Hydrogen in a spherical cavity with a screening cloud: hypervirial bounds

In atomic units, H = −½∇² − 1/r + 0.5 − (1/54)r² acts in the 3D continuum region r < 3, with ψ = 0 at r = 3. The terms after the first two are the potential of a uniform cloud of charge −1 that fills the ball. Use moments of the density to locate E, the second level with ℓ = 0, and its force on the wall at r = R = 3, meaning −∂E/∂R at fixed potential. Levels are counted within that sector.

Bounds, including intermediate ones, are rounded outwards (lower ones down, upper ones up). Gaps come from the printed numbers.

With r = 3x and e = 18E, u = r × (radial function) obeys −u″ + Qu = eu, where Q = −6/x + 9 − 3x². Let ∫u² dx = 1 and w = u′(1)². For g(0) = 0, the commutator with g∂ + ∂g gives ⟨Dg⟩ = g(1)w, where Dg = ½g‴ + 2(e − Q)g′ − Q′g. So
  g = x: w = 2e + 6⟨1/x⟩ − 18 + 12⟨x²⟩
  g = x²: w = 4e⟨x⟩ + 18 − 36⟨x⟩ + 18⟨x³⟩
  g = x³: w = 6e⟨x²⟩ + 3 + 30⟨x⟩ − 54⟨x²⟩ + 24⟨x⁴⟩
  g = x⁴: w = 8e⟨x³⟩ + 12⟨x⟩ + 42⟨x²⟩ − 72⟨x³⟩ + 30⟨x⁵⟩
  g = x⁵: w = 10e⟨x⁴⟩ + 30⟨x²⟩ + 54⟨x³⟩ − 90⟨x⁴⟩ + 36⟨x⁶⟩
  g = x⁶: w = 12e⟨x⁵⟩ + 60⟨x³⟩ + 66⟨x⁴⟩ − 108⟨x⁵⟩ + 42⟨x⁷⟩
  g = x⁷: w = 14e⟨x⁶⟩ + 105⟨x⁴⟩ + 78⟨x⁵⟩ − 126⟨x⁶⟩ + 48⟨x⁸⟩
  g = x⁸: w = 16e⟨x⁷⟩ + 168⟨x⁵⟩ + 90⟨x⁶⟩ − 144⟨x⁷⟩ + 54⟨x⁹⟩
If Dg > 0 inside and g(1) ≤ 0, the two sides have opposite signs, so no level has that e. Dg is linear in e, so checking two energies excludes all between. The windows below are placed knowing the levels, from local-energy bounds.

g = x − 42x² + 225x³ − 476x⁴ + 498x⁵ − 264x⁶ + 58x⁷ has g(1) = 0 and
  x·Dg = e(2x − 168x² + 1350x³ − 3808x⁴ + 4980x⁵ − 3168x⁶ + 812x⁷) + 6 − 99x + 2550x² − 17190x³ + 44568x⁴ − 50754x⁵ + 18756x⁶ + 10620x⁷ − 11088x⁸ + 2784x⁹.
At e = 8 that is 6 − 83x + 1206x² − 6390x³ + 14104x⁴ − 10914x⁵ − 6588x⁶ + 17116x⁷ − 11088x⁸ + 2784x⁹, which stays above 0.24 on 0 < x < 1, coming closest near x = 0.45.
At e = 13 that is 6 − 73x + 366x² + 360x³ − 4936x⁴ + 13986x⁵ − 22428x⁶ + 21176x⁷ − 11088x⁸ + 2784x⁹, which stays above 0.094 on 0 < x < 1, coming closest near x = 0.75.
This excludes 8 ≤ e ≤ 13.

g = 2x − 51x² + 241x³ − 435x⁴ + 338x⁵ − 95x⁶ has g(1) = 0 and
  x·Dg = e(4x − 204x² + 1446x³ − 3480x⁴ + 3380x⁵ − 1140x⁶) + 12 − 231x + 3846x² − 21120x³ + 42954x⁴ − 30906x⁵ − 2790x⁶ + 12168x⁷ − 3990x⁸.
At e = 16 that is 12 − 167x + 582x² + 2016x³ − 12726x⁴ + 23174x⁵ − 21030x⁶ + 12168x⁷ − 3990x⁸, which stays above 1.6 on 0 < x < 1, coming closest near x = 0.13.
At e = 18 that is 12 − 159x + 174x² + 4908x³ − 19686x⁴ + 29934x⁵ − 23310x⁶ + 12168x⁷ − 3990x⁸, which stays above 0.43 on 0 < x < 1, coming closest near x = 0.13.
This excludes 16 ≤ e ≤ 18.

g = −8x² + 52x³ + 6x⁴ − 843x⁵ + 2871x⁶ − 4530x⁷ + 3839x⁸ − 1693x⁹ + 306x¹⁰ has g(1) = 0 and
  x·Dg = e(−32x² + 312x³ + 48x⁴ − 8430x⁵ + 34452x⁶ − 63420x⁷ + 61424x⁸ − 30474x⁹ + 6120x¹⁰) + 12x + 1920x² − 27846x³ + 126162x⁴ − 209046x⁵ − 18276x⁶ + 459306x⁷ − 494760x⁸ + 91710x⁹ + 152226x¹⁰ − 101580x¹¹ + 20196x¹².
At e = 42 that is 12x + 576x² − 14742x³ + 128178x⁴ − 563106x⁵ + 1428708x⁶ − 2204334x⁷ + 2085048x⁸ − 1188198x⁹ + 409266x¹⁰ − 101580x¹¹ + 20196x¹², which stays above 0.08x on 0 < x < 1, coming closest near x = 0.75.
At e = 47 that is 12x + 416x² − 13182x³ + 128418x⁴ − 605256x⁵ + 1600968x⁶ − 2521434x⁷ + 2392168x⁸ − 1340568x⁹ + 439866x¹⁰ − 101580x¹¹ + 20196x¹², which stays above 1.1x on 0 < x < 1, coming closest near x = 0.14.
This excludes 42 ≤ e ≤ 47.

Local-energy bounds show that the second level is the only one between e = 18 and 42, with the next Δ ≈ 47.2 higher. For each degree of g, linear programs extend chains of excluded windows inwards from those two values until the steps become small, each aimed part of the way to the known level and checked exactly. On what is left, any g with g(1) = 1 puts w between the extremes of Dg.
degree | new windows | e ≥ | e ≤ | gap/Δ | w ≥ | w ≤ | seconds
4 | 0 | 18 | 42 | 0.51 | – | – | 0.05
6 | 2 | 19 | 42 | 0.49 | 43 | 94 | 0.1
8 | 5 | 26 | 42 | 0.34 | 58 | 92 | 0.2
10 | 8 | 26.9 | 33.2 | 0.13 | 59 | 74 | 0.3
12 | 20 | 27.3 | 29.0 | 0.036 | 60.5 | 64.1 | 0.8
14 | 11 | 27.5 | 28.7 | 0.025 | 61.0 | 63.4 | 0.7
16 | 11 | 27.72 | 28.42 | 0.015 | 61.4 | 63.0 | 0.8
The best of these give 1.540 ≤ E ≤ 1.579, and the force w/(2R³) = w/54 lies between 1.137 and 1.167.

The eigenfunction has e ≈ 27.98, ⟨1/x⟩ ≈ 3.322, ⟨x⟩ ≈ 0.5214 and ⟨x²⟩ ≈ 0.3423 (uncertified), so the first relation reads w ≈ 55.96 + 19.93 − 18.00 + 4.11 ≈ 62.0.